Raising a lower bound with batches of operators: 5 electrons in 6 orbitals of the radical C#[C][Al][C]#C

The radical C₄H₂Al (SMILES C#[C][Al][C]#C, with its heavy atoms numbered from the left). It lies in the xy plane. Bond lengths in Å: C2–Al, Al–C4 1.99. We keep 5 electrons in 6 delocalized ROHF/6-31G orbitals of the doublet, named by their main parts, and freeze the other 34. Filled in the mean field: 1 = σ(C2–Al) + σ(Al–C4), 2 = σ(C2–Al) − σ(Al–C4). Half filled: 3 = σ*(C2–Al–C4). Empty: 4 = pz(Al), 5 = p(Al), 6 = σ*′(C2–Al–C4).

Let a_p and b_p remove an up and a down electron from orbital p, and E_pq = a_p†a_q + b_p†b_q. Then H = Σ h_pq E_pq + ½ Σ (pq|rs) (E_pq E_rs − δ_qr E_ps) is defined by these rounded integrals, with h_pq = h_qp and (pq|rs) = (qp|rs) = (rs|pq). Any others are set to zero. That can drop small repulsion integrals, apart from their mean field, which we add to h. With that and the rounding, this H is only a model of the active space. Energies are in millihartree.
h11 = −1861, h22 = −1828, h33 = −1334, h44 = −1250, h55 = −1248, h66 = −1019, h13 = −39, h25 = 1, h26 = −56, h56 = −14
(11|11) = 369, (11|22) = 379, (11|33) = 309, (11|44) = 282, (11|55) = 282, (11|66) = 339, (22|22) = 399, (22|33) = 307, (22|44) = 268, (22|55) = 268, (22|66) = 346, (33|33) = 289, (33|44) = 280, (33|55) = 280, (33|66) = 294, (44|44) = 306, (44|55) = 272, (44|66) = 272, (55|55) = 306, (55|66) = 272, (66|66) = 323
(12|12) = 183, (13|13) = 49, (14|14) = 24, (15|15) = 24, (16|16) = 42, (23|23) = 54, (24|24) = 5, (25|25) = 6, (26|26) = 55, (34|34) = 53, (35|35) = 53, (36|36) = 58, (45|45) = 17, (46|46) = 14, (56|56) = 14
(11|13) = 29, (11|26) = 30, (11|56) = 5, (22|13) = 50, (22|25) = 2, (22|26) = 50, (22|56) = 5, (33|13) = −2, (33|26) = 9, (33|56) = 2, (44|13) = −29, (44|26) = −19, (55|13) = −29, (55|25) = −2, (55|26) = −19, (66|13) = 20, (66|26) = 27, (66|56) = 3
(12|15) = 2, (12|16) = 40, (12|23) = 88, (12|35) = 4, (12|36) = 97, (13|25) = 3, (13|26) = 47, (13|56) = 3, (14|34) = −33, (15|16) = 4, (15|23) = 3, (15|35) = −33, (15|36) = 3, (16|23) = 39, (16|36) = 23, (23|35) = 2, (23|36) = 46, (24|46) = −7, (25|26) = 4, (25|56) = −7

E₀ is the lowest energy of this finite-basis H for 5 electrons with total spin 1/2. ⟨H⟩ is linear in the moments γ_pq = ⟨E_pq⟩ and Γ(pq|rs) = ⟨E_pq E_rs⟩ − δ_qr γ_ps, the spin-free one- and two-electron reduced density matrices (RDMs). As H is real, we can take the state to be real, with γ_pq = γ_qp and Γ(pq|rs) = Γ(rs|pq) = Γ(qp|sr). Minimizing ⟨H⟩ over all values of the moments that meet a chosen set of necessary conditions is a semidefinite program, and gives a lower bound (the variational 2-RDM method, or bootstrap).

Our operators are the excitations E_pq, the triplet excitations M_pq = √6 b_p†a_q, the singlet pairs S_pq = b_q a_p + b_p a_q, the triplet pairs T_pq = √6 a_q a_p, the hole pairs S† and T†, and c_p = √2 a_p and c†. The square roots only clear fractions. Averaging a state over all directions of its spin leaves γ and Γ unchanged, so we always do so, for trial states too. Then γ and Γ determine the averages of our operators' products, through ⟨a_p†a_q⟩ = γ_pq/2, ⟨a_p†b_r†b_s a_q⟩ = [2Γ(pq|rs) + Γ(ps|rq)]/6 and ⟨a_p†a_r†a_s a_q⟩ = [Γ(pq|rs) − Γ(ps|rq)]/6, and the same with a and b exchanged.

The N-representability conditions that we impose are:
- Sum rules, two for the number of electrons and one for the total spin: Σ γ_pp = 5, Σ_r Γ(pq|rr) = 4γ_pq and Σ Γ(pq|qp) = −4.
- The square O†O has ⟨O†O⟩ ≥ 0 for every real combination O of the operators in a chosen basis, so that their moment matrix ⟨A†B⟩ is positive semidefinite. It has a block for each type of operator, and the constant 1 counts as type E. Complete blocks give the P (S, T), Q (S†, T†) and G (E, M) conditions.

For a cubic operator O, the three-body terms cancel in the anticommutator {O†, O} = O†O + OO†, which we take as its square. So ⟨{O†, O}⟩ ≥ 0 is one more condition on the same moments (Erdahl). Cubic operators in the basis get blocks of their own, with entries ⟨{A†, B}⟩. The blocks Ec and Ma hold the products E_pq c_r (spin 1/2) and M_pq a_r (spin 3/2), and if complete they give the T2 condition. Sc and Ta hold S_pq c_r (spin 1/2) and T_pq a_r (spin 3/2), and give T1. Not all are independent, as S_pq c_r + S_qr c_p + S_rp c_q = 0.

This H is small enough to diagonalize, so we do that first. To make a trial state, we take the main kets of the exact lowest state, and optimize and round their amplitudes. This trial state, which we don't normalize, gives an upper bound. In its kets, pq creates the singlet pair a_p†b_q† + a_q†b_p†, pp creates a_p†b_p†, and a lone p creates a_p†.
ψ = 500|11 22 3⟩ − 34|22 44 1⟩ − 34|22 55 1⟩ + 28|11 36 2⟩ + 20|22 33 1⟩ − 17|11 66 3⟩ − 14|12 33 6⟩ − 13|22 44 3⟩ − 13|22 55 3⟩ + 12|11 26 3⟩ − 11|22 66 3⟩ + 10|22 66 1⟩ − 4|11 55 3⟩ − 3|11 44 3⟩ + 3|12 44 6⟩ + 3|12 55 6⟩ + 3|26 33 1⟩ − 2|11 56 3⟩ − 2|33 66 1⟩
Its energy is U ≈ −5680.714, and its correlation energy, counted from its first ket, is 15.7. The orbitals hold 1.98, 1.99, 0.99, 0.01, 0.01 and 0.01 electrons, each rounded separately. By the gap we mean U minus the lower bound, and by a gain or loss a rise or fall of the lower bound. We also use E₀ to judge our progress and decide when to stop.

We start with every linear and quadratic operator in the basis. The bound is then −5689.79.

For a large molecule, one solve for each operator is too slow, so here we add batches of up to 8. A candidate is an operator or small group that would give its block a negative eigenvalue at the minimizer, and its square is that of the lowest eigenvector. In each round we shortlist up to 80 candidates, by cheap estimates that use ψ. Choices are made before rounding, and ties or very near ties are broken arbitrarily. Gains, losses and computed bounds follow from the rounded gaps, so a very small gain or loss shows as zero. Moments, matrix entries, weights and other diagnostics are each rounded from unrounded values, so they can disagree in the last digits, or show as zero when small. Numbers are computed in floating point unless they are called proved. Proved bounds are rounded outwards, and the windows between them come from the printed numbers, as do percentages. By the minimizer we mean the optimal moments, taken near their analytic centre if they aren't unique.

If a square averages to −v at the minimizer, forcing it up to zero should raise the bound by about kv²/2, where k is its stiffness. A new operator often gains more than that, since it allows other squares too. One extra solve gives the stiffness of every square: 1/k = gᵀ(∇²Φ)⁻¹g, where g is the gradient of that average with respect to the independent moments, and Φ = −μ Σ log det is the interior-point solver's barrier, summed over the blocks and scalar inequalities, at the central path's point with μ = gap/200.

Candidates can overlap, if they push the minimizer the same way. With C_ij = g_iᵀ(∇²Φ)⁻¹g_j, the overlap of two is C_ij/√(C_ii C_jj), and a batch's joint estimate is the maximum of w·v − wᵀCw/2 over weights w ≥ 0. We fill batches in several ways: by violation per operator, by estimate per operator, by whatever adds most to the joint estimate per operator, and by estimate within each of the two most promising blocks, if that gives a full batch that is new. To offset the factors √6, we divide the violations in blocks Ma and Ta by 1.5 before comparing them. We then solve again for each batch and keep the best. The gains of single candidates and pairs are shown only for comparison, and the pairs are mostly those with the lowest and highest overlaps.

The dual solution is a certificate: it writes ⟨H⟩ as the bound plus nonnegative terms, such as weighted squares. A term's slack is its value in ψ, so the slacks add up to the gap and show where the bound, or ψ, falls short. In a tight certificate, an operator's square can therefore have a large weight only if the operator nearly annihilates ψ. A certificate's split into squares isn't unique, so squares that we quote in different places can come from different splits.

Round 1. The gap is 9.08.
The candidates in any of the batches:
add | lowest eigenvector of the enlarged matrix | eigenvalue −v | eigenvector's square in ψ | k | kv²/2 | gain
E24c1 | E24c1 | −0.013 | 0.020 | 1200 | 0.10 | 0.08
E42c6 | E42c6 | −0.013 | 0.010 | 1700 | 0.14 | 0.07
M11a3 | M11a3 | −0.0078 | 0.039 | 970 | 0.03 | 0.04
M11a6, M12a3, M22a6, M31a2 | 0.8 M12a3 + 0.5 M11a6 − 0.4 M22a6 − 0.04 M31a2 | −0.022 | 0.012 | 1800 | 0.44 | 1.01
M12a3, M22a6 | 0.9 M12a3 − 0.5 M22a6 | −0.014 | 0.010 | 1300 | 0.13 | 0.23
M31a6 | M31a6 | −0.0025 | 0.019 | 1200 | <0.01 | 0.01
M32a6 | M32a6 | −0.0086 | 0.0066 | 1600 | 0.06 | 0.12
M63a6 | M63a6 | −0.021 | 0.010 | 2300 | 0.51 | 0.87
S11c3, S33c1, S44c3, S55c3 | S33c1 + 0.09 S44c3 + 0.09 S55c3 − 0.05 S11c3 | −0.048 | 0.014 | 270 | 0.31 | 0.34
S14c6, S24c3 | 0.9 S24c3 + 0.4 S14c6 | −0.015 | 0.0054 | 1700 | 0.19 | 0.14
S24c5 | S24c5 | −0.012 | 0.018 | 1200 | 0.09 | 0.04
S24c6 | S24c6 | −0.013 | 0.0070 | 870 | 0.07 | 0.03
S25c6 | S25c6 | −0.0078 | 0.0069 | 850 | 0.03 | 0.02
S33c1, S44c3, S55c3 | S33c1 + 0.09 S44c3 + 0.09 S55c3 | −0.040 | 0.019 | 260 | 0.21 | 0.24
S45c1 | S45c1 | −0.0061 | 0.010 | 4100 | 0.08 | 0.13
T14a5, T34a5 | T14a5 − 0.05 T34a5 | −0.017 | 0.0094 | 1800 | 0.26 | 0.25
Some pairs of them:
one | other | overlap | gain from both
E24c1 | S24c5 | 0.33 | 0.09
E42c6 | S14c6, S24c3 | 0.60 | 0.14
M32a6 | T14a5, T34a5 | −0.59 | 0.80
S24c5 | S24c6 | 0.69 | 0.04
The batches:
filled by | candidates | sum of estimates | joint estimate | gain
most violated | M63a6; E42c6; S33c1, S44c3, S55c3; S24c6; E24c1; S24c5 | 1.12 | 0.87 | 1.19
highest estimates | M63a6; E42c6; T14a5, T34a5; M11a6, M12a3, M22a6, M31a2 | 1.35 | 1.1 | 2.02
best joint estimate | M63a6; T14a5, T34a5; M32a6; S24c5; M12a3, M22a6; S25c6 | 1.08 | 1.5 | 1.90
block Ma only | M63a6; M11a6, M12a3, M22a6, M31a2; M32a6; M11a3; M31a6 | 1.04 | 1.0 | 2.44
block Sc only | S14c6, S24c3; S24c5; S11c3, S33c1, S44c3, S55c3; S45c1 | 0.67 | 0.70 | 0.80
We keep M11a3, M11a6, M12a3, M22a6, M31a2, M31a6, M32a6 and M63a6. The new certificate has M31a2 in the square of M12a3 + 0.74 M11a6 − 0.71 M22a6 − 0.05 M31a2 + …, with weight 40.

Round 2. The gap is 6.64.
Slack in each block or other part of the certificate, leaving out any that rounds to zero: E 1.6, M 0.8, S 1.0, S† 1.0, T 0.1, Ma 2.1.
The off-diagonal moments that lower the minimizer's energy most, relative to ψ, are Γ(13|22) = −0.13 (−0.07 in ψ; coefficient 100 in ⟨H⟩, counting every term with this moment), Γ(13|26) = −0.070 (−0.039 in ψ; coefficient 94 in ⟨H⟩) and Γ(14|34) = 0.095 (0.068 in ψ; coefficient −66 in ⟨H⟩).
The candidates in any of the batches:
add | eigenvector | −v | in ψ | k | kv²/2 | gain
M11a5, M13a5, M51a3 | 0.9 M11a5 + 0.2 M12a3 + 0.2 M11a6 − 0.1 M22a6 + … | −0.023 | 0.022 | 1000 | 0.26 | 0.38
M12a6 | 0.7 M11a3 + 0.6 M12a6 + 0.3 M32a6 + 0.1 M63a6 | −0.010 | 0.020 | 2800 | 0.14 | 0.26
M21a6 | 0.7 M11a3 + 0.5 M63a6 − 0.4 M21a6 + 0.3 M32a6 | −0.011 | 0.025 | 3100 | 0.19 | 0.37
M31a3 | M11a3 − 0.08 M31a3 − 0.05 M32a6 + 0.03 M63a6 | −0.017 | 0.036 | 1200 | 0.17 | 0.32
M33a6 | 0.8 M31a6 − 0.5 M11a6 − 0.4 M12a3 − 0.06 M33a6 + … | −0.0055 | 0.0078 | 5400 | 0.08 | 0.25
M61a6 | 0.6 M32a6 − 0.5 M61a6 − 0.4 M11a3 − 0.4 M63a6 | −0.0072 | 0.011 | 6300 | 0.16 | 0.31
M62a3 | M63a6 + 0.1 M32a6 − 0.08 M11a3 + 0.04 M62a3 | −0.0045 | 0.0090 | 14000 | 0.14 | 0.27
S11c3, S33c1, S44c3, S55c3 | S33c1 + 0.09 S44c3 + 0.09 S55c3 − 0.06 S11c3 | −0.054 | 0.017 | 270 | 0.39 | 0.31
S24c3 | S24c3 | −0.0082 | 0.0086 | 590 | 0.02 | 0.00
S24c3, S34c6 | S24c3 + 0.05 S34c6 | −0.012 | 0.0046 | 600 | 0.04 | 0.01
S24c5 | S24c5 | −0.012 | 0.018 | 720 | 0.05 | 0.02
S24c6 | S24c6 | −0.0087 | 0.0070 | 590 | 0.02 | 0.01
T14a5, T34a5 | T14a5 − 0.07 T34a5 | −0.014 | 0.011 | 2200 | 0.22 | 0.26
Some pairs of them:
one | other | overlap | gain from both
M12a6 | M33a6 | −0.17 | 0.58
M31a3 | M61a6 | 0.25 | 0.61
S24c3 | S24c5 | 0.79 | 0.02
S24c5 | S24c6 | 0.83 | 0.02
The batches:
filled by | candidates | sum of estimates | joint estimate | gain
most violated | S11c3, S33c1, S44c3, S55c3; S24c5; M31a3; S24c6; S24c3 | 0.65 | 0.49 | 0.52
highest estimates | M31a3; M21a6; M61a6; M62a3; M12a6; T14a5, T34a5; M33a6 | 1.10 | 0.59 | 1.47
best joint estimate | M31a3; M61a6; T14a5, T34a5; M62a3; M11a5, M13a5, M51a3 | 0.95 | 0.63 | 1.10
block Ma only | M31a3; M21a6; M61a6; M62a3; M12a6; M11a5, M13a5, M51a3 | 1.06 | 0.52 | 1.33
block Sc only | S11c3, S33c1, S44c3, S55c3; S24c5; S24c3, S34c6; S24c6 | 0.50 | 0.48 | 0.35
We keep M12a6, M21a6, M31a3, M33a6, M61a6, M62a3, T14a5 and T34a5.

Round 3. The gap is 5.17.
The candidates in any of the batches:
add | eigenvector | −v | in ψ | k | kv²/2 | gain
E12c6, E32c2, E36c2 | 0.9 E12c6 − 0.3 E36c2 − 0.1 E32c2 | −0.0069 | 0.013 | 3800 | 0.09 | 0.09
E64c3 | E64c3 | −0.0092 | 0.011 | 370 | 0.02 | 0.00
M11a2 | 0.7 M12a3 + 0.4 M11a6 − 0.4 M22a6 + 0.2 M11a2 + … | −0.00081 | 0.0049 | 15000 | <0.01 | 0.02
M11a5 | 0.6 M12a3 + 0.4 M11a6 − 0.4 M22a6 + 0.3 M11a5 + … | −0.0029 | 0.0094 | 2800 | 0.01 | 0.03
M12a4, M41a2, M42a3 | M12a4 + 0.09 M42a3 + 0.03 M41a2 | −0.016 | 0.023 | 440 | 0.06 | 0.02
M22a3 | 0.7 M63a6 + 0.4 M32a6 + 0.4 M11a3 − 0.3 M22a3 + … | −0.0013 | 0.012 | 22000 | 0.02 | 0.04
M23a6 | 0.7 M63a6 + 0.4 M61a6 − 0.4 M32a6 − 0.05 M23a6 + … | −0.0045 | 0.0065 | 16000 | 0.16 | 0.27
M43a4 | 0.8 M63a6 − 0.4 M43a4 + 0.2 M11a3 + 0.1 M61a6 + … | −0.0066 | 0.0069 | 690 | 0.02 | 0.03
M61a2 | 0.6 M32a6 + 0.6 M12a6 − 0.5 M21a6 + 0.05 M61a2 + … | −0.010 | 0.013 | 2900 | 0.15 | 0.33
S25c4 | S25c4 | −0.0047 | 0.018 | 470 | 0.01 | 0.00
S25c6 | S25c6 | −0.0069 | 0.0069 | 420 | 0.01 | 0.00
S33c1, S44c1, S44c3, S55c3 | S33c1 + 0.2 S44c1 + 0.08 S55c3 + 0.08 S44c3 | −0.029 | 0.015 | 220 | 0.09 | 0.09
S33c1, S44c3, S55c3 | S33c1 + 0.09 S44c3 + 0.09 S55c3 | −0.023 | 0.019 | 140 | 0.04 | 0.03
S45c2 | S45c2 | −0.00027 | 0.018 | 3100 | <0.01 | 0.00
S46c2 | S46c2 | −0.0067 | 0.0070 | 1200 | 0.03 | 0.01
Some pairs of them:
one | other | overlap | gain from both
E64c3 | S33c1, S44c3, S55c3 | −0.26 | 0.04
M12a4, M41a2, M42a3 | S46c2 | 0.55 | 0.02
M22a3 | M61a2 | 0.27 | 0.35
S25c4 | S25c6 | 0.86 | 0.00
The batches:
filled by | candidates | sum of estimates | joint estimate | gain
most violated | E64c3; S33c1, S44c3, S55c3; S25c6; S46c2; M61a2; S25c4 | 0.26 | 0.19 | 0.35
highest estimates | M23a6; M61a2; E12c6, E32c2, E36c2; S46c2; M22a3; E64c3 | 0.47 | 0.34 | 0.74
best joint estimate | M23a6; M61a2; E12c6, E32c2, E36c2; M11a2; M11a5; E64c3 | 0.43 | 0.38 | 0.75
block Ma only | M23a6; M61a2; M12a4, M41a2, M42a3; M22a3; M43a4; M11a5 | 0.42 | 0.27 | 0.75
block Sc only | S46c2; S33c1, S44c1, S44c3, S55c3; S25c6; S25c4; S45c2 | 0.14 | 0.15 | 0.12
We keep E12c6, E32c2, E36c2, E64c3, M11a2, M11a5, M23a6 and M61a2.

Round 4. The gap is 4.42.
Terms with most slack, taking at most one from each block: the square of M63a6 + 0.61 M11a3 + 0.58 M12a6 + 0.23 M61a6 + … with weight 54 has 0.9; the square of S13† − 0.61 S11† − 0.29 S22† + 0.19 S26† + … with weight 96 has 0.5; the square of S36 + 0.22 S16 + 0.09 S23 + 0.06 S35 + … with weight 218 has 0.35.
Off the diagonal, the energy is lowered most by Γ(13|26) = −0.070 (−0.039 in ψ; coefficient 94 in ⟨H⟩), Γ(14|34) = 0.091 (0.068 in ψ; coefficient −66 in ⟨H⟩), Γ(15|35) = 0.090 (0.068 in ψ; coefficient −66 in ⟨H⟩) and Γ(13|22) = −0.086 (−0.074 in ψ; coefficient 100 in ⟨H⟩).
The candidates in any of the batches:
add | eigenvector | −v | in ψ | k | kv²/2 | gain
E11c3, E22c3, E66c3 | 0.9 E12c6 + 0.3 E11c3 − 0.3 E22c3 − 0.2 E36c2 + … | −0.0041 | 0.010 | 8500 | 0.07 | 0.08
E61c2 | 0.9 E12c6 − 0.3 E36c2 − 0.1 E32c2 − 0.019 E61c2 | −0.0015 | 0.012 | 17000 | 0.02 | 0.03
E63c6 | 0.9 E12c6 + 0.3 E63c6 − 0.2 E36c2 − 0.1 E32c2 | −0.0030 | 0.010 | 17000 | 0.08 | 0.07
M12a5 | 0.8 M12a6 + 0.4 M11a3 + 0.3 M12a5 + 0.2 M32a6 + … | −0.0027 | 0.013 | 4300 | 0.02 | 0.05
M13a5, M51a3 | 0.8 M11a5 − 0.5 M12a3 + 0.2 M22a6 − 0.1 M11a6 + … | −0.0066 | 0.019 | 1300 | 0.03 | 0.04
M22a3 | 0.7 M63a6 + 0.4 M61a6 − 0.4 M22a3 − 0.4 M32a6 + … | −0.0023 | 0.0055 | 17000 | 0.04 | 0.09
M25a6 | 0.6 M12a3 − 0.5 M31a6 + 0.4 M11a6 + 0.009 M25a6 + … | −0.00047 | 0.0054 | 80000 | 0.01 | 0.02
M32a3 | 0.7 M12a3 − 0.4 M31a6 + 0.4 M11a6 − 0.022 M32a3 + … | −0.00056 | 0.0051 | 29000 | <0.01 | 0.02
M41a4 | 0.6 M12a6 + 0.5 M11a3 − 0.4 M61a6 + 0.3 M41a4 + … | −0.0022 | 0.011 | 4900 | 0.01 | 0.03
M43a4 | 0.9 M63a6 − 0.3 M43a4 + 0.3 M61a6 + 0.2 M11a3 + … | −0.0032 | 0.0060 | 2500 | 0.01 | 0.03
M61a3 | 0.6 M12a3 − 0.5 M31a6 + 0.5 M11a6 − 0.012 M61a3 + … | −0.00038 | 0.0051 | 120000 | 0.01 | 0.03
S24c3 | S24c3 | −0.0065 | 0.0086 | 350 | 0.01 | 0.00
S24c3, S34c6 | S24c3 + 0.05 S34c6 | −0.011 | 0.0046 | 350 | 0.02 | 0.01
S24c5 | S24c5 | −0.0062 | 0.018 | 430 | 0.01 | 0.00
S24c6 | S24c6 | −0.0067 | 0.0070 | 390 | 0.01 | 0.00
S33c1, S44c1, S44c3, S55c3 | S33c1 + 0.3 S44c1 + 0.08 S55c3 + 0.07 S44c3 | −0.021 | 0.014 | 280 | 0.06 | 0.05
S46c2 | S46c2 | −0.0051 | 0.0070 | 1000 | 0.01 | 0.01
Some pairs of them:
one | other | overlap | gain from both
M22a3 | M32a3 | −0.31 | 0.13
M32a3 | S24c6 | −0.03 | 0.02
S24c3 | S24c5 | 0.86 | 0.00
S24c5 | S24c6 | 0.87 | 0.01
The batches:
filled by | candidates | sum of estimates | joint estimate | gain
most violated | S24c6; S24c3; S24c5; S33c1, S44c1, S44c3, S55c3; S46c2 | 0.10 | 0.09 | 0.07
highest estimates | E63c6; M22a3; E11c3, E22c3, E66c3; E61c2; M12a5; S46c2 | 0.24 | 0.14 | 0.29
best joint estimate | E63c6; M22a3; M32a3; M13a5, M51a3; M41a4; S24c6; S46c2 | 0.18 | 0.20 | 0.28
block Sc only | S33c1, S44c1, S44c3, S55c3; S46c2; S24c3, S34c6; S24c6 | 0.10 | 0.11 | 0.06
block Ma only | M22a3; M12a5; M13a5, M51a3; M43a4; M41a4; M25a6; M61a3 | 0.13 | 0.11 | 0.24
We keep E11c3, E22c3, E61c2, E63c6, E66c3, M12a5, M22a3 and S46c2.

Round 5. The gap is 4.13.
Slack by part: E 0.54, M 0.28, S 0.66, S† 0.72, Ec 0.32, Ma 1.53, Sc 0.01, Ta 0.07.
The candidates in any of the batches:
add | eigenvector | −v | in ψ | k | kv²/2 | gain
E16c2 | 0.8 E16c2 + 0.6 E12c6 − 0.2 E36c2 + 0.1 E63c6 + … | −0.0012 | 0.0025 | 14000 | 0.01 | 0.02
E16c6 | 0.8 E12c6 − 0.4 E36c2 + 0.2 E11c3 + 0.02 E16c6 + … | −0.00058 | 0.0081 | 52000 | 0.01 | 0.03
E21c6 | 0.8 E12c6 + 0.3 E11c3 − 0.3 E22c3 − 0.2 E21c6 + … | −0.0011 | 0.0091 | 16000 | 0.01 | 0.03
E23c6 | 0.8 E12c6 + 0.4 E63c6 − 0.3 E36c2 + 0.03 E23c6 + … | −0.00095 | 0.0069 | 57000 | 0.03 | 0.04
E26c1 | 0.8 E12c6 − 0.3 E36c2 + 0.2 E26c1 + 0.2 E11c3 + … | −0.0012 | 0.0091 | 33000 | 0.02 | 0.04
E36c6 | 0.8 E12c6 − 0.5 E36c2 + 0.2 E11c3 + 0.04 E36c6 + … | −0.0010 | 0.0071 | 37000 | 0.02 | 0.04
E53c5 | 0.9 E12c6 − 0.3 E36c2 + 0.2 E11c3 − 0.1 E53c5 + … | −0.00040 | 0.0078 | 54000 | <0.01 | 0.02
E62c1 | 0.9 E12c6 − 0.3 E36c2 + 0.2 E11c3 − 0.03 E62c1 + … | −0.0029 | 0.0079 | 29000 | 0.12 | 0.11
E65c3 | E65c3 − 0.1 E66c3 − 0.06 E63c6 + 0.04 E11c3 + … | −0.0032 | 0.011 | 460 | <0.01 | 0.01
M13a5, M51a3 | 0.9 M11a5 − 0.3 M12a3 + 0.1 M22a6 + 0.08 M51a3 + … | −0.0061 | 0.021 | 1500 | 0.03 | 0.04
M32a3 | 0.7 M12a3 + 0.5 M11a6 − 0.4 M31a6 − 0.03 M32a3 + … | −0.0013 | 0.0057 | 25000 | 0.02 | 0.06
M41a4 | 0.6 M12a6 + 0.5 M11a3 + 0.3 M22a3 + 0.2 M41a4 + … | −0.0016 | 0.013 | 5900 | 0.01 | 0.03
M43a4 | 0.7 M63a6 − 0.4 M22a3 + 0.4 M61a6 − 0.3 M43a4 + … | −0.0020 | 0.0035 | 3200 | 0.01 | 0.03
M43a4, M53a5, M63a5 | 0.7 M63a6 − 0.4 M22a3 + 0.4 M63a5 + 0.3 M61a6 + … | −0.0076 | 0.0038 | 1000 | 0.03 | 0.13
M51a5 | 0.5 M12a6 − 0.5 M61a6 + 0.4 M11a3 + 0.3 M51a5 + … | −0.0023 | 0.010 | 4300 | 0.01 | 0.03
M53a5 | 0.8 M63a6 − 0.4 M53a5 − 0.4 M22a3 + 0.3 M61a6 + … | −0.0046 | 0.0037 | 1000 | 0.01 | 0.05
M61a3 | 0.6 M12a3 − 0.5 M31a6 + 0.5 M11a6 − 0.011 M61a3 + … | −0.00035 | 0.0052 | 150000 | 0.01 | 0.03
M61a5 | 0.8 M63a6 + 0.4 M61a6 + 0.3 M11a3 + 0.2 M61a5 + … | −0.0015 | 0.0065 | 2800 | <0.01 | 0.01
M63a5 | 0.7 M63a6 + 0.5 M63a5 + 0.4 M61a6 − 0.2 M22a3 + … | −0.0031 | 0.0061 | 1200 | 0.01 | 0.01
S24c5 | 0.8 S24c5 − 0.6 S46c2 | −0.0024 | 0.013 | 1000 | <0.01 | 0.01
S24c6 | 0.8 S24c6 − 0.5 S46c2 | −0.0053 | 0.012 | 290 | <0.01 | 0.01
S26c4 | 0.9 S46c2 + 0.5 S26c4 | −0.0020 | 0.0045 | 2000 | <0.01 | 0.01
S34c1 | 0.9 S46c2 + 0.4 S34c1 | −0.0021 | 0.0055 | 1900 | <0.01 | 0.01
Some pairs of them:
one | other | overlap | gain from both
E21c6 | E26c1 | 0.88 | 0.04
E62c1 | M61a5 | 0.01 | 0.12
M43a4 | M53a5 | −0.29 | 0.12
S24c6 | S26c4 | 1.00 | 0.01
The batches:
filled by | candidates | sum of estimates | joint estimate | gain
most violated | S24c6; E65c3; M53a5; E62c1; S24c5; M63a5; S34c1; S26c4 | 0.14 | 0.14 | 0.18
highest estimates | E62c1; E23c6; E26c1; M32a3; E36c6; M13a5, M51a3; M51a5 | 0.25 | 0.16 | 0.27
best joint estimate | E62c1; M32a3; M13a5, M51a3; M43a4, M53a5, M63a5; M61a5 | 0.20 | 0.19 | 0.31
block Ec only | E62c1; E23c6; E26c1; E36c6; E16c2; E16c6; E21c6; E53c5 | 0.22 | 0.12 | 0.32
block Ma only | M32a3; M13a5, M51a3; M51a5; M53a5; M61a3; M41a4; M43a4 | 0.10 | 0.07 | 0.25
We keep E16c2, E16c6, E21c6, E23c6, E26c1, E36c6, E53c5 and E62c1.

Round 6. The gap is 3.81.
The candidates in any of the batches:
add | eigenvector | −v | in ψ | k | kv²/2 | gain
E21c4 | E64c3 − 0.3 E21c4 | −0.0027 | 0.0088 | 680 | <0.01 | 0.01
E23c2 | 0.6 E12c6 − 0.6 E36c2 + 0.3 E26c1 + 0.2 E23c2 + … | −0.00048 | 0.0065 | 41000 | <0.01 | 0.03
E23c4 | E64c3 − 0.04 E23c4 | −0.0038 | 0.0070 | 560 | <0.01 | 0.01
E32c6 | 0.6 E12c6 + 0.4 E16c2 + 0.4 E32c6 − 0.3 E36c2 + … | −0.00048 | 0.0046 | 46000 | 0.01 | 0.01
E43c4 | 0.7 E12c6 − 0.5 E36c2 + 0.2 E63c6 − 0.1 E43c4 + … | −0.00038 | 0.0047 | 63000 | <0.01 | 0.03
E44c3 | 0.7 E12c6 − 0.5 E36c2 − 0.2 E66c3 + 0.08 E44c3 + … | −0.00042 | 0.0051 | 44000 | <0.01 | 0.03
E51c2 | 0.6 E12c6 − 0.6 E36c2 − 0.2 E16c2 − 0.013 E51c2 + … | −0.00052 | 0.0066 | 30000 | <0.01 | 0.03
E61c6 | 0.6 E12c6 − 0.5 E36c2 + 0.3 E61c6 + 0.2 E63c6 + … | −0.0012 | 0.0054 | 48000 | 0.03 | 0.08
E66c1 | 0.6 E12c6 − 0.6 E36c2 + 0.3 E26c1 − 0.2 E66c1 + … | −0.0013 | 0.0044 | 86000 | 0.07 | 0.11
M11a4, M13a4, M22a4, M41a3 | M11a4 + 0.2 M22a4 + 0.09 M41a3 − 0.04 M13a4 | −0.0066 | 0.019 | 2100 | 0.05 | 0.06
M13a5, M22a5, M51a3 | 0.9 M11a5 − 0.3 M12a3 + 0.2 M22a5 + 0.08 M51a3 + … | −0.0079 | 0.019 | 2100 | 0.07 | 0.09
M13a6 | 0.7 M12a3 − 0.4 M31a6 − 0.4 M22a6 + 0.022 M13a6 + … | −0.00083 | 0.0038 | 28000 | 0.01 | 0.04
M32a3 | 0.8 M12a3 + 0.4 M11a6 − 0.4 M31a6 − 0.03 M32a3 + … | −0.0012 | 0.0056 | 26000 | 0.02 | 0.05
M43a4 | 0.7 M63a6 − 0.4 M43a4 − 0.4 M22a3 + 0.3 M61a6 + … | −0.0056 | 0.0026 | 600 | 0.01 | 0.07
S14c6, S24c3 | 0.9 S24c3 + 0.4 S14c6 | −0.0063 | 0.0055 | 680 | 0.01 | 0.01
S24c5 | 0.9 S24c5 − 0.5 S46c2 | −0.0032 | 0.015 | 950 | <0.01 | 0.01
S24c6 | 0.7 S24c6 − 0.7 S46c2 | −0.0052 | 0.012 | 370 | 0.01 | 0.01
S45c2 | 0.9 S46c2 + 0.5 S45c2 | −0.0025 | 0.0094 | 1500 | <0.01 | 0.01
Some pairs of them:
one | other | overlap | gain from both
E21c4 | E23c4 | 0.99 | 0.01
E43c4 | E44c3 | 0.92 | 0.03
E44c3 | M13a5, M22a5, M51a3 | −0.17 | 0.13
M13a5, M22a5, M51a3 | M13a6 | −0.06 | 0.14
The batches:
filled by | candidates | sum of estimates | joint estimate | gain
most violated | S24c6; E23c4; M43a4; S24c5; S14c6, S24c3; E21c4; S45c2 | 0.03 | 0.02 | 0.07
highest estimates | E66c1; E61c6; M13a5, M22a5, M51a3; M32a3; M43a4; M13a6 | 0.21 | 0.16 | 0.39
best joint estimate | E66c1; M13a5, M22a5, M51a3; M11a4, M13a4, M22a4, M41a3 | 0.19 | 0.18 | 0.26
block Ma only | M13a5, M22a5, M51a3; M32a3; M11a4, M13a4, M22a4, M41a3 | 0.14 | 0.15 | 0.18
block Ec only | E66c1; E61c6; E32c6; E23c2; E43c4; E51c2; E23c4; E44c3 | 0.11 | 0.07 | 0.28
We keep E61c6, E66c1, M13a5, M13a6, M22a5, M32a3, M43a4 and M51a3.

Round 7. The gap is 3.42.
The candidates in any of the batches:
add | eigenvector | −v | in ψ | k | kv²/2 | gain
E12c5 | 0.7 E12c6 − 0.5 E36c2 + 0.2 E21c6 + 0.09 E12c5 + … | −0.00019 | 0.0039 | 110000 | <0.01 | 0.01
E23c2 | 0.5 E16c2 + 0.5 E36c2 − 0.4 E12c6 − 0.3 E23c2 + … | −0.0012 | 0.0059 | 15000 | 0.01 | 0.06
E31c3 | 0.6 E12c6 − 0.6 E36c2 + 0.3 E21c6 − 0.013 E31c3 + … | −0.00027 | 0.0041 | 110000 | <0.01 | 0.03
E32c6 | 0.6 E32c6 + 0.5 E16c2 − 0.5 E61c6 − 0.2 E66c1 + … | −0.0016 | 0.0014 | 14000 | 0.02 | 0.03
E44c3 | 0.6 E12c6 − 0.5 E36c2 − 0.3 E66c3 + 0.1 E44c3 + … | −0.00049 | 0.0045 | 37000 | <0.01 | 0.02
E51c2 | 0.6 E36c2 − 0.5 E12c6 − 0.2 E21c6 + 0.011 E51c2 + … | −0.00039 | 0.0055 | 39000 | <0.01 | 0.03
E55c1 | 0.6 E12c6 − 0.6 E36c2 + 0.2 E21c6 + 0.06 E55c1 + … | −0.00020 | 0.0043 | 87000 | <0.01 | 0.02
E63c2 | 0.6 E16c2 + 0.5 E36c2 − 0.3 E12c6 + 0.03 E63c2 + … | −0.00063 | 0.0054 | 15000 | <0.01 | 0.02
M11a4, M13a4, M22a4, M41a3 | M11a4 + 0.3 M22a4 + 0.08 M41a3 − 0.04 M13a4 | −0.0066 | 0.019 | 1700 | 0.04 | 0.04
M21a2 | 0.8 M63a6 + 0.4 M11a3 + 0.2 M61a6 + 0.2 M21a2 + … | −0.00037 | 0.0068 | 45000 | <0.01 | 0.02
M21a3 | 0.7 M12a3 − 0.4 M11a5 − 0.3 M31a6 + 0.1 M21a3 + … | −0.00031 | 0.0072 | 25000 | <0.01 | 0.01
M41a4 | 0.5 M11a3 + 0.5 M41a4 + 0.4 M63a6 + 0.4 M12a6 + … | −0.0010 | 0.0094 | 550 | <0.01 | 0.00
M53a5 | 0.6 M63a6 − 0.6 M22a3 − 0.4 M53a5 + 0.3 M61a6 + … | −0.0047 | 0.0022 | 980 | 0.01 | 0.05
M61a3 | 0.7 M12a3 − 0.4 M31a6 + 0.4 M11a6 − 0.009 M61a3 + … | −0.00021 | 0.0052 | 160000 | <0.01 | 0.02
M65a6 | M11a5 + 0.2 M22a5 + 0.1 M65a6 + 0.07 M51a3 + … | −0.00061 | 0.018 | 18000 | <0.01 | 0.01
S25c3 | S25c3 | −0.0030 | 0.0085 | 550 | <0.01 | 0.00
S25c4 | S25c4 − 0.2 S46c2 | −0.0022 | 0.017 | 830 | <0.01 | 0.01
S25c6 | S25c6 | −0.0062 | 0.0069 | 610 | 0.01 | 0.01
S56c2 | S56c2 | −0.00075 | 0.0070 | 1200 | <0.01 | 0.00
T12a4 | T14a5 − 0.1 T12a4 − 0.04 T34a5 | −0.00088 | 0.0093 | 2500 | <0.01 | 0.01
Some pairs of them:
one | other | overlap | gain from both
E12c5 | E23c2 | 0.36 | 0.08
E31c3 | E55c1 | 0.92 | 0.05
E32c6 | S25c4 | −0.18 | 0.04
E51c2 | E55c1 | 0.81 | 0.05
The batches:
filled by | candidates | sum of estimates | joint estimate | gain
most violated | S25c6; M53a5; S25c3; S25c4; E32c6; E23c2; S56c2; M41a4 | 0.05 | 0.04 | 0.12
highest estimates | E32c6; E23c2; S25c6; M53a5; M11a4, M13a4, M22a4, M41a3 | 0.09 | 0.07 | 0.16
best joint estimate | E32c6; M53a5; M11a4, M13a4, M22a4, M41a3; M21a3; T12a4 | 0.07 | 0.08 | 0.15
block Ma only | M53a5; M11a4, M13a4, M22a4, M41a3; M61a3; M65a6; M21a2 | 0.05 | 0.05 | 0.13
block Ec only | E32c6; E23c2; E44c3; E31c3; E63c2; E51c2; E12c5; E55c1 | 0.03 | 0.02 | 0.21
We keep E12c5, E23c2, E31c3, E32c6, E44c3, E51c2, E55c1 and E63c2.

Round 8. The gap is 3.21.
Off the diagonal, the energy is lowered most by Γ(13|26) = −0.062 (−0.039 in ψ; coefficient 94 in ⟨H⟩), Γ(14|34) = 0.090 (0.068 in ψ; coefficient −66 in ⟨H⟩) and Γ(26|26) = −0.085 (−0.067 in ψ; coefficient 55 in ⟨H⟩).
The candidates in any of the batches:
add | eigenvector | −v | in ψ | k | kv²/2 | gain
E26c3 | 0.5 E23c2 + 0.4 E12c6 − 0.4 E36c2 + 0.04 E26c3 + … | −0.00092 | 0.0036 | 34000 | 0.01 | 0.05
M11a4, M13a4, M22a4, M41a3 | M11a4 + 0.2 M22a4 + 0.09 M41a3 − 0.04 M13a4 | −0.0063 | 0.020 | 1700 | 0.03 | 0.04
M21a3, M61a3 | 0.8 M12a3 − 0.4 M31a6 + 0.4 M11a6 + 0.2 M21a3 + … | −0.0012 | 0.0053 | 17000 | 0.01 | 0.05
M53a5 | 0.8 M63a6 − 0.4 M22a3 + 0.3 M61a6 − 0.3 M53a5 + … | −0.0022 | 0.0023 | 3400 | 0.01 | 0.04
M53a5, M63a5 | 0.7 M63a6 + 0.4 M63a5 − 0.4 M53a5 − 0.4 M22a3 + … | −0.0049 | 0.0033 | 750 | 0.01 | 0.05
M63a5 | 0.8 M63a6 + 0.4 M61a6 − 0.3 M22a3 + 0.3 M63a5 + … | −0.0010 | 0.0027 | 5000 | <0.01 | 0.01
S33c1, S44c1, S44c3, S55c3 | S33c1 + 0.3 S44c1 + 0.07 S44c3 + 0.07 S55c3 | −0.010 | 0.013 | 330 | 0.02 | 0.02
T12a4 | T14a5 − 0.2 T12a4 − 0.04 T34a5 | −0.0018 | 0.0095 | 1100 | <0.01 | 0.01
Some pairs of them:
one | other | overlap | gain from both
E26c3 | M53a5 | 0.42 | 0.08
E26c3 | M53a5, M63a5 | 0.25 | 0.09
M11a4, M13a4, M22a4, M41a3 | M63a5 | 0.00 | 0.05
M53a5 | S33c1, S44c1, S44c3, S55c3 | −0.19 | 0.08
The batches:
filled by | candidates | sum of estimates | joint estimate | gain
most violated | S33c1, S44c1, S44c3, S55c3; M53a5, M63a5; T12a4; E26c3 | 0.04 | 0.05 | 0.13
highest estimates | E26c3; M53a5; M11a4, M13a4, M22a4, M41a3; M21a3, M61a3 | 0.06 | 0.07 | 0.17
best joint estimate | E26c3; M21a3, M61a3; M11a4, M13a4, M22a4, M41a3; T12a4 | 0.05 | 0.07 | 0.16
block Ma only | M53a5; M11a4, M13a4, M22a4, M41a3; M21a3, M61a3; M63a5 | 0.05 | 0.06 | 0.13
We keep E26c3, M11a4, M13a4, M21a3, M22a4, M41a3, M53a5 and M61a3.

With 64 operators added, the bound is −5683.75 and the gap is 3.04. We stop here to keep the program small.

To judge what completing one block would gain, we can add up kv²/2 over the negative eigenvectors that it would have at the last minimizer:
block | lowest eigenvalue | Σ kv²/2 | gain
Ec | −0.015 | 0.50 | 1.27
Ma | −0.0035 | 0.02 | 0.08
Sc | −0.020 | 0.30 | 0.49
Ta | −0.0015 | <0.01 | 0.00
Completing every cubic block would leave a gap of 1.682.

The sum-of-squares certificate for the conditions that we chose, rounded to rational numbers and verified in exact arithmetic, proves E₀ ≥ −5683.76. These are some of its main squares:
weight | operator | slack
61 | M63a6 + 0.49 M61a6 − 0.41 M32a6 − 0.35 M22a3 + … | 0.22
45 | E12c6 − 0.77 E36c2 + 0.46 E21c6 + 0.45 E23c2 + … | 0.46
43 | M12a3 − 0.61 M31a6 + 0.53 M11a6 − 0.37 M22a6 + … | 0.32
14 | M11a5 + 0.29 M22a5 + 0.08 M51a3 − 0.06 M21a3 + … | 0.28
11 | M11a4 + 0.2 M22a4 + 0.08 M41a3 − 0.04 M13a4 | 0.22
11 | E32c6 − 0.77 E61c6 + 0.65 E16c2 − 0.5 E66c1 + … | 0.04
To see why M11a5 and M51a3 go together, note that M11a5|22 55 1⟩ = M51a3|11 22 3⟩. These kets have amplitudes −34 and 500 in ψ, so they cancel in M11a5 + 0.068 M51a3. Its square averages to 0.025 in ψ, against 0.039 for M11a5 alone.
Note that M11a4|22 44 1⟩ = M41a3|11 22 3⟩. These kets have amplitudes −34 and 500 in ψ, so they cancel in M11a4 + 0.068 M41a3. Its square averages to 0.025 in ψ, against 0.039 for M11a4 alone.
Since E32c6 takes an electron from the nearly empty σ*′(C2–Al–C4), and its adjoint puts an electron into the nearly full orbital 2, both nearly annihilate ψ, and its square averages to only 0.017 there.

With the trial state, we have proved −5683.76 ≤ E₀ ≤ −5680.71, a window of 3.05, or 19% of ψ's correlation energy. Our earlier diagonalization gave E₀ ≈ −5680.90, so the lower bound is off by 2.86 and the upper by 0.19.